Quantum bond vibrations in a C₂₄H₁₄⁺ skeleton with six six-membered rings

In a Su–Schrieffer–Heeger model without Coulomb terms, 23 π electrons in all, each of spin ½, move on 24 carbon atoms, bonded along 1–2–3–4–5–6–7–8–9–10–11–12–7, 1–13–9, 3–8, 4–20–19–18–17–5, 6–14–15–16–17, 14–24–23–22–21–15. The one-electron matrix h has −t on each of the 29 bonds, and each t is the coordinate of its own untruncated oscillator, with the potential (t − 1)²/κ and the quantum ω. In units of an unstrained bond's hopping, κ = 1 and ω = 0.1. Enclose the ground energy E, counted from the free oscillators' zero-point energy.

Bounds are rounded outwards (lower ones down, upper ones up), and both terms of a bond's energy are rounded so as to lower it. The tables' gaps come from the printed numbers.

At t = 1, det(x + h) = (x − 1)³(x + 1)³(x² − 2)(x¹⁶ − 24x¹⁴ + 233x¹² − 1179x¹⁰ + 3330x⁸ − 5191x⁶ + 4088x⁴ − 1289x² + 72). The occupied Hückel levels are −2.623, −2.268, −2.048, −1.752, −1.617, −1.414, −1.195, −1.000, −1.000, −1.000, −0.777, −0.265, the last singly, which before rounding give −33.652. A Lewis structure that doubles 1–13, 2–3, 4–20, 5–6, 7–12, 8–9, 10–11, 14–24, 15–21, 16–17, 18–19, at t = 2, gives E ≤ −11·3 = −33.

At any geometry the electrons' energy is at least −tr|X| − μ, with X = h − μ, and tr|X| ≤ tr(A + XA⁻¹X)/2 for every matrix A > 0. That is quadratic in the t's, so H lies above a set of softened harmonic oscillators. For μ = 0 and a diagonal A, each atom adds −A/2. A bond gains −ct², with c the mean of 1/A on its two atoms, and its ground energy is −c/(1 − κc) + (ω/2)(√(1 − κc) − 1).
A = 2.6, as in McClelland's bound, gives E ≥ −24·1.3 − 29(0.625 + 0.0108) = −49.6382. Better, take A = 2.4 on the 14 atoms with two bonds and 2.8 on the ten atoms with three bonds:
nine bonds of type 2–2: c = 5/12, 1 − κc = 7/12, energy −0.7143 − 0.0119
ten bonds of type 2–3: c = 65/168, 1 − κc = 103/168, energy −0.6311 − 0.0109
ten bonds of type 3–3: c = 5/14, 1 − κc = 9/14, energy −0.5556 − 0.01
So E ≥ −(14·2.4 + 10·2.8)/2 − 9·0.7262 − 10·0.642 − 10·0.5656 = −49.4118.

From above, relaxing the bonds to t = 1 + κp, with p the bond order, moves the levels to −4.04, −3.57, −3.25, −2.82, −2.54, −2.31, −1.92, −1.61, −1.60, −1.55, −1.30, −0.47, at an elastic cost of 9.932. From the unrounded levels, that determinant gives E ≤ −43.567, and mixing in states with one phonon and one electron–hole pair gives E ≤ −43.692 (60 ms). The tables give upper minus lower bound relative to the upper bound's gain over Hückel, here 10.040. The choice A = |X|, with μ at the Fermi level, makes the inequality exact at one geometry, but here μ lies on the half-filled level, so |X| is singular. The first two rows are worked above, and the last bound is a separate certificate with a full matrix A.
A | E ≥ | gap
a number | −49.6382 | 59%
by number of bonds | −49.4118 | 57%
optimized (60 ms) | −44.309 | 6.1%

The optimized A leaves frequencies of 0.34 to 0.79 times ω. Against the determinant it loses 0.742, 25% of that in the potential's minimum and 75% in zero-point energy, while the phonon admixture gains 0.125. Uncertified:
bonds | relaxed t | mean t in the lower bound
1–2 | 1.63 | 1.63
1–13 | 1.70 | 1.69
2–3 | 1.62 | 1.62
3–4 | 1.41 | 1.41
3–8 | 1.53 | 1.53
4–5 | 1.53 | 1.52
4–20 | 1.61 | 1.61
5–6 | 1.56 | 1.55
5–17 | 1.49 | 1.49
6–7 | 1.46 | 1.45
6–14 | 1.48 | 1.49
7–8 | 1.51 | 1.51
7–12 | 1.60 | 1.60
8–9, 17–18 | 1.54 | 1.53
9–10, 9–13 | 1.54 | 1.54
10–11, 18–19 | 1.69 | 1.69
11–12, 19–20 | 1.64 | 1.63
14–15 | 1.52 | 1.51
14–24 | 1.57 | 1.56
15–16, 22–23 | 1.58 | 1.57
15–21 | 1.52 | 1.52
16–17 | 1.59 | 1.58
21–22 | 1.74 | 1.73
23–24 | 1.72 | 1.71

one change | range of relaxed t | E ≥, optimized A | E ≤ | gap
ω = 0.03 | as above | −43.892 | −43.606 | 2.9%
ω = 0.3 | as above | −45.329 | −43.899 | 14%
ω = 0.5 | as above | −46.252 | −44.072 | 21%
ω = 1 | as above | −48.363 | −44.413 | 37%
κ = 0.1 | 1.04 to 1.07 | −34.775 | −34.660 | 11%
κ = 0.2 | 1.09 to 1.14 | −35.853 | −35.668 | 9.2%
κ = 0.3 | 1.13 to 1.21 | −36.921 | −36.673 | 8.2%
κ = 1.2 | 1.49 to 1.90 | −46.410 | −45.693 | 6.0%
κ = 1.5 | 1.59 to 2.14 | −49.567 | −48.695 | 5.8%